Exactly solvable pieces for the mixed-spin (1, 1/2) Heisenberg model on a modulated dice lattice, J = (−1, 2/3)

Spins 1 (A sites) and 1/2 (B sites) sit on an infinite dice lattice with a periodic pattern of couplings. Its 2D cell has three sites (A, B1, B2), and B1(0,−1) is B1 shifted by (0,−1) cells. Each cell's six bonds form two symmetry classes:
class 1, J₁ = −1: A–B1, A–B2 (making three-site paths)
class 2, J₂ = 2/3: A–B1(0,−1), A–B1(1,−1), A–B2(0,1), A–B2(−1,1) (making one-dimensional strands)
H = Σ J Sᵢ·Sⱼ counts each bond once, with ħ = 1. Bound the ground-state energy per site, e.

Decimal bounds are rounded outwards (lower ones down, upper ones up). Gaps and percentages come from the printed numbers.

Let cₖ be the mean of ⟨S·S⟩ over class k. The classes have 2/3 and 4/3 bonds per site, so e = −(2/3)c₁ + (8/9)c₂. An operator inequality on a small piece, averaged over its symmetry copies, constrains c₁ and c₂ in any state. Minimizing e under such constraints gives a lower bound. A piece's sites are numbered as listed, and a sum of spins shares its letter with its quantum number.

Single bonds allow −1 ≤ c₁, c₂ ≤ 1/2 for spins 1/2 and 1, so e ≥ −11/9, with the optimum c = (1/2, −1).

Stars.
(a) On the two-arm star {B1, A(0,1), A(−1,1)}, K = S₂+S₃ and T = S₁+K give S₁·K = (1/2)T(T+1) − (1/2)K(K+1) − 3/8, with minimum −3/2 at (K, T) = (2, 3/2) (next −1 at (1, 1/2), then 0 at (0, 1/2)). Its two bonds of class 2 give 2c₂ ≥ −3/2, which the last optimum's −2 violates.
By c₁ ≤ 1/2 and (a), e = (2/3)(−c₁) + (4/9)(2c₂) ≥ −1/3 − 2/3 = −1, now at c = (1/2, −3/4).

Complete multipartite pieces.
(b) On the square {B2(0,1), B1(1,−1), A, A(1,0)} (opposite corners first), K = S₁+S₂, L = S₃+S₄ and T = K+L give K·L = (1/2)T(T+1) − (1/2)L(L+1) − (1/2)K(K+1), with minimum −3 at (K, L, T) = (1, 2, 1) (next −2 at (1, 1, 0)). Its four bonds of class 2 give 4c₂ ≥ −3, which the last optimum's −3 just meets.
They gain nothing, as c = (1/2, −3/4) still satisfies both inequalities kept for these pieces. The other is 2c₁ + 2c₂ ≥ −3, from equal weights on the square {B1, B2(0,1), A, A(0,1)} (opposite corners first).

Trial states give upper bounds.
Put the whole cell up, reversing with each step along the second axis. Then 0 of 2 and 4 of 4 bonds are antiparallel, so c = (1/2, −1/2) and e ≤ −7/9 < −0.7777.
On each antiparallel bond, with i up and j down, now apply exp(−2iθ SˣᵢSʸⱼ), and write s = sin θ, u = cos θ. These gates commute, and a partner of spin S shortens a site's mean spin by u^(2S). Summing 2S over a site's partners gives m = 4. With g = uᵐ⁻¹, a gated bond's ⟨S·S⟩ is multiplied by gᵢgⱼ + s(gᵢ + gⱼ), and any other's by u^(2S) for each partner that its ends don't share:
  c₁ = (1/2)u⁸
  c₂ = −(1/2)u⁶ − su³
At s = 0.16, c ≈ (0.4507, −0.6165) and e ≤ −0.8484.

Each row keeps the pieces above it, except in the last column. Gaps run from the exact fractions above to the −0.8484 of the gated state, relative to its magnitude.
pieces added | inequalities kept for these pieces (the strongest for each left side) | e ≥ | gap | e ≥ from these and single bonds
single bonds | 4 | −1.2223 | 44% | −1.2223
stars | 6 | −1.0000 | 18% | −1.0000
complete multipartite pieces | 2 | −1.0000 | 18% | −1.0000
The last column also rests on:
  for complete multipartite pieces, e = (2/3)(−c₁) + (2/9)(4c₂) ≥ −1/3 − 2/3 = −1
Of the inequalities kept in all rows together, five aren't printed above, as no bound in the table needs them.

So −1.0000 ≤ e ≤ −0.8484. The gated state leaves slack 0.0493 in c₁ ≤ 1/2 and 0.2670 in (a). Multiplied by 2/3 and 4/9, that is 22% and 78% of the gap of 0.1516. With e ≤ −0.8484, single bonds and the lettered inequalities force c₁ ≥ 0.272; −0.750 ≤ c₂ ≤ −0.579. Separable pairs have c₂ ≥ −1/2, so there are entangled bonds in class 2.